Second-order bounds on the dipole moment μ_z of AlB

AlB has a bond of 2.49 Å, with z pointing from Al to B. Ĥ is the Coulomb Hamiltonian of 6 electrons (12 more are frozen) in 8 orbitals: 5σ² 6σ² 7σ² of Hartree–Fock (RHF) in cc-pVTZ, and the 5 virtual combinations closest to the STO-3G space. Its rounded integrals define a finite-basis problem, not the continuum one. Energies are in Eh, with totals counted from E(RHF) = −266.418 Eh. The Fock levels are 5σ −0.539 (71% on B), 6σ −0.375 (64% on Al), 7σ −0.231 (58% on B), 2π 0.171 (78% on B), 3π 0.264 (78% on Al) and 8σ 0.373 (63% on Al). Percentages are uncertified weights of orbitals on atoms and, below, of vectors in excitations i → a of the RHF determinant (only the largest are listed).

ψ is the lowest of 328 ¹A₁ states (in C₂v), and A is the dipole moment μ_z, Σqz over all charges q, about the centre of nuclear charge (in D). Operators are projected on these states. Enclose ⟨A⟩ in ψ with a width quadratic in the error of the trial states φ: the normalized Møller–Plesset wavefunctions through a given order. A sharp floor under the second level may be used. Bounds are rounded outwards. Widths are taken from the printed bounds; other table entries, intermediate steps and diagnostics use unrounded values.

As exceptions, shares of the width and ratios quoted in the text come from the printed numbers. The bound s on the sine of φ's angle to ψ is rounded up.

The one-electron matrix of A has the rounded eigenvalues −11.55, −8.65 (×2), −5.8, 0.06, 3.34 (×2), 7, and the frozen electrons add 15.94. Filling the unrounded ones from either end with 3 pairs gives A₋ = −41.8 ≤ A ≤ A₊ = 43.3. The second ¹A₁ level (69% 7σ² → 2π²), rounded down, is β = 0.138. A verified Cholesky factorization of Ĥ − β plus a rank-one term proves that only ψ lies below it (this step needs the whole matrix, and is not timed below). Let E and a be the means in φ, r = (Ĥ − E)φ, σ = ‖r‖ and f = (A − a)φ. By Temple and Eckart, the sine of φ's angle to ψ is at most s = σ/√(σ² + (β − E)²).

For x ⊥ φ, subtracting [Ĥ, |x⟩⟨φ| − |φ⟩⟨x|] from A leaves ⟨A⟩ unchanged since ψ is an eigenstate (the hypervirial theorem). In φ, the mean becomes a′ = a − 2⟨r, x⟩ and the spread ρ = ‖f − Kx‖, where K is Ĥ − E projected off φ. Splitting ψ along and across φ then puts ⟨A⟩ between a′ ∓ 2sρ + s²(A∓ − a′ ∓ 2σ‖x‖), and solving Kx ≈ f removes the term linear in s.

Order 6 has E = −0.0575 and σ = 0.003443, so s = 0.003443/√(0.003443² + 0.1955²) ≈ 0.0177. It has a = −1.4912, ‖f‖ = 6.248 and ⟨r, f⟩ = −0.00305. On f, K has mean 0.42260 and root mean square 0.42424, so the best multiple is x = (0.42260/0.42424²) f = 2.35 f, with ρ = 6.248×√(1 − (0.42260/0.42424)²) ≈ 0.55. With x minimizing ρ among m vectors f, Kf, …:
m | ms | ρ | ‖x‖ | a′ | 2sρ | lower | upper
0 | – | 6.25 | 0 | −1.4912 | 0.220 | −1.73 | −1.25
1 | 0.7 | 0.548 | 14.7 | −1.4768 | 0.0193 | −1.509 | −1.443
2 | 3 | 0.194 | 14.8 | −1.4761 | 0.00682 | −1.496 | −1.455
4 | 5 | 0.0458 | 14.9 | −1.4757 | 0.00161 | −1.490 | −1.460
8 | 8 | 0.00889 | 14.9 | −1.4756 | 0.000313 | −1.489 | −1.461
16 | 11 | 0.000171 | 14.9 | −1.4756 | 6.02×10⁻⁶ | −1.489 | −1.461

At m = 4 the bounds are −1.4757 − 0.00161 − 0.000310×(40.32 + 0.10) and −1.4757 + 0.00161 + 0.000310×(44.78 + 0.10). The two terms in ρ are then 11% of the width, against 92% at m = 0. The last x is 88% 7σ → 8σ, and its largest contributions to a′ − a are 0.0039 (7σ → 8σ), 0.0014 (6σ 7σ → 2π²) and 0.0012 (5σ 6σ 7σ → 2π 3π 8σ).

Diagonalization gives −1.4755, from which these errors are counted. Each row uses the first m within 15% of its best width, and the last column divides its width by 0.235, the distance from RHF's −1.710 to the uncertified true −1.475 (A₋ or A₊ marks a bound no better than that):
φ | dimension | σ | s | error of a | of the last a′ | width at m = 0 | m used | lower | upper | relative width
RHF | 1 | 0.209 | 0.835 | −0.23 | −0.072 | 82 | 1 | −39 | 39 | 330
order 1 | 52 | 0.0908 | 0.443 | −0.22 | −0.037 | 29 | 1 | −12 | 9 | 89
order 2 | 253 | 0.0463 | 0.234 | −0.17 | −0.013 | 11 | 2 | −4.0 | 1.2 | 22
order 3 | 328 | 0.0247 | 0.126 | −0.11 | −0.0038 | 4.5 | 2 | −2.3 | −0.6 | 7.2
order 4 | 328 | 0.0131 | 0.0669 | −0.062 | −0.0010 | 2.1 | 4 | −1.67 | −1.26 | 1.7
order 6 | 328 | 0.00344 | 0.0177 | −0.016 | −7.1×10⁻⁵ | 0.48 | 4 | −1.490 | −1.460 | 0.13
order 8 | 328 | 0.000864 | 0.00443 | −0.0024 | −6.8×10⁻⁶ | 0.12 | 8 | −1.4764 | −1.4745 | 0.0081

From order 1 to order 8, s falls 100-fold, the plain width 240-fold and the corrected one 11000-fold. The RHF value, −1.70973, is first excluded by order 4, and order 8 proves that correlation in this space raises ⟨A⟩ by 0.2333 to 0.2353 D. ⟨A⟩ is negative, as order 3 is the first to prove, so that the B end is the negative one. Of the uncertified shift, 0.235, changes of occupation (chiefly 5σ −0.059, 6σ −0.063, 7σ −0.036, 2π +0.084 and 3π +0.048) supply −0.057. The other 0.292 is off-diagonal, A_pq times the density matrix, with its largest terms from 5σ–6σ (2×4.44×0.0223 ≈ 0.20), 2π–3π (4×4.95×(−0.00837) ≈ −0.17) and 7σ–8σ (2×4.58×0.0165 ≈ 0.15).

Changing Al–B from 2.49 Å, with new orbitals, order 8 gives:
Al–B | RHF | range | s | m | ρ | a′ | lower | upper
2.20 Å | −1.46 | [−37.9, 39.4] | 0.0076 | 8 | 0.019 | −1.3017 | −1.3041 | −1.2991
2.90 Å | −2.06 | [−47.3, 49] | 0.0040 | 8 | 0.0051 | −1.6561 | −1.6569 | −1.6552
3.40 Å | −2.54 | [−54, 56] | 0.0043 | 8 | 0.0085 | −1.8746 | −1.8756 | −1.8734
4.00 Å | −3.19 | [−63, 65] | 0.0047 | 8 | 0.016 | −2.1153 | −2.1168 | −2.1136

So ⟨A⟩ falls at each step from 2.20 Å to 4.00 Å.